Temple and Schur bounds for Mn₅ as a 5-site fragment of the triangular lattice

Sites 1, 3 are Mn⁴⁺ (s = 3/2); sites 2, 4, 5 are Mn³⁺ (s = 2). H = Σ J Sᵢ·Sⱼ over 5 bonds (model values, cm⁻¹):
J = 40 on 1–3
J = 24 on 1–4
J = 20 on 3–4
J = −4 on 2–5, 4–5
Bound E(S), the lowest energy of total spin S, and find the ground state's spin.

Bounds are rounded outwards (lower ones down, upper ones up), and the squared elements w and the terms of Schur's sum are rounded up. Errors and differences come from the printed numbers.

With S(…) summing spins, H is H₀ = 40 S₁·S₃ + 20 S(1,3)·S₄ − 4 S₂·S₅ plus V = 4 S₁·S₄ − 4 S₄·S₅. If S(1,3), S(1,3,4) and S(2,5) have spins a, b and c, H₀ has Kambe's levels ε = 10 a(a+1) + 10 b(b+1) − 2 c(c+1) − 186. Piece by piece,
  4 S₁·S₄ ≥ −4×(3/2)×(2 + 1) = −18
  −4 S₄·S₅ ≥ −4×2×2 = −16
So V ≥ −18 − 16 = −34.

By Weyl, a sector's nth level is at least its nth ε − 34; ρ is this bound for n = 2. Its first Kambe state has ⟨H⟩ = η ≥ E, where each bond of V adds J × projection factors × the dot product of the groups it joins. V's squared elements w to other states follow from 6j symbols, and only nonzero ones are listed. Temple gives E ≥ η − Σw/(ρ − η) if η < ρ. The Schur complement gives E ≥ L if L < ρ and Σ w/(ε − 34 − L) ≤ η − L.

S = 5, 33 multiplets: (a, b, c) = (1, 1, 4) at ε = −186, (0, 2, 4) at −166, (0, 2, 3) at −150, (2, 1, 4) at −146, …
  η = −186 + 4×(1/2)×(−3) − 4×(3/2)×(1/2)×4 = −204, and ρ = −200.
  To (2, 1, 4) at −146: w = 4²×9/5 = 28.8
  To (1, 2, 4) at −146: w = 4²×27/10 = 43.2
  To (1, 2, 3) at −130: w = 4²×9/10 = 14.4
  Temple: E ≥ −204 − 86.4/4 ≥ −225.60, worse than Weyl's −220.
  Schur: L = −207.01 works, as 28.8/27.01 + 43.2/27.01 + 14.4/43.01 ≤ 1.067 + 1.6 + 0.335 = 3.002 ≤ 3.01.

S = 4, 45 multiplets: (a, b, c) = (1, 1, 4) at ε = −186, (1, 1, 3) at −170, (2, 0, 4) at −166, (0, 2, 4) at −166, …
  η = −186 + 4×(1/2)×(−3) − 4×(3/2)×(1/2)×(−1) = −189, and ρ = −204.
  To (1, 1, 3) at −170: w = 4²×45/16 = 45
  To (2, 1, 4) at −146: w = 4²×9/5 = 28.8
  To (1, 2, 4) at −146: w = 4²×231/80 = 46.2
  To (1, 2, 3) at −130: w = 4²×27/80 = 5.4
  Temple fails, as η ≥ ρ.
  Schur: L = −206.99 works, as 45/2.99 + 28.8/26.99 + 46.2/26.99 + 5.4/42.99 ≤ 15.051 + 1.068 + 1.712 + 0.126 = 17.957 ≤ 17.99.

S = 6, 20 multiplets: (a, b, c) = (0, 2, 4) at ε = −166, (1, 2, 4) at −146, (2, 2, 4) at −106, (1, 3, 4) at −86, …
  η = −166 + 0 − 4×(1/2)×8 = −182, and ρ = −180.
  To (1, 2, 4) at −146: w = 4²×15/2 = 120
  Temple: E ≥ −182 − 120/2 ≥ −242.00, worse than Weyl's −200.
  Schur: L = −192.01 works, as 120/12.01 ≤ 9.992 ≤ 10.01.

S = 3, 52 multiplets: (a, b, c) = (1, 1, 4) at ε = −186, (1, 1, 3) at −170, (0, 2, 4) at −166, (1, 1, 2) at −158, …
  η = −186 + 4×(1/2)×(−3) − 4×(3/2)×(1/2)×(−5) = −177, and ρ = −204.
  To (1, 1, 3) at −170: w = 4²×243/112 < 34.72
  To (2, 1, 4) at −146: w = 4²×9/5 = 28.8
  To (1, 2, 4) at −146: w = 4²×27/16 = 27
  To (1, 2, 3) at −130: w = 4²×9/112 < 1.286
  Temple fails, as η ≥ ρ.
  Schur: L = −205.34 works, as 34.72/1.34 + 28.8/25.34 + 27/25.34 + 1.286/41.34 ≤ 25.911 + 1.137 + 1.066 + 0.032 = 28.146 ≤ 28.34.

Diagonalization certifies −205.69888 ≤ E(5) ≤ −205.69887. Errors from that upper end, relative to η − E ≈ −204 + 205.69887 = 1.69887, with Schur and Ritz keeping the lowest Kambe states exactly:
  Weyl: ≥ −220 (842%)
  Temple: ≥ −225.60 (1171%)
  1 state: ≥ −207.01 (77%), ≤ −204 (100%)
  2 states: ≥ −207.21 (89%), ≤ −204.00 (100%)
  3 states: ≥ −207.20 (88%), ≤ −204.00 (100%)
  5 states: ≥ −205.799 (5.9%), ≤ −205.48 (13%)
  10 states: ≥ −205.69968 (0.048%), ≤ −205.6963 (0.15%)
Schur's bound holds at every size, but need not rise with it.
Second-order perturbation theory, −204 − 28.8/40 − 43.2/40 − 14.4/56 ≈ −206.06, is too low by 21% of η − E.

For other spins Weyl gives E(2) ≥ −204 from (1, 1, 3), E(1) ≥ −192 from (1, 1, 2), E(0) ≥ −184 from (1, 1, 1), and no less for the rest. That leaves S = 4 and 5 open. With every sector diagonalized, E(5) ≤ −205.69887 and any other spin has E ≥ −195.967, so 5 is lowest, by at least 9.73187 cm⁻¹.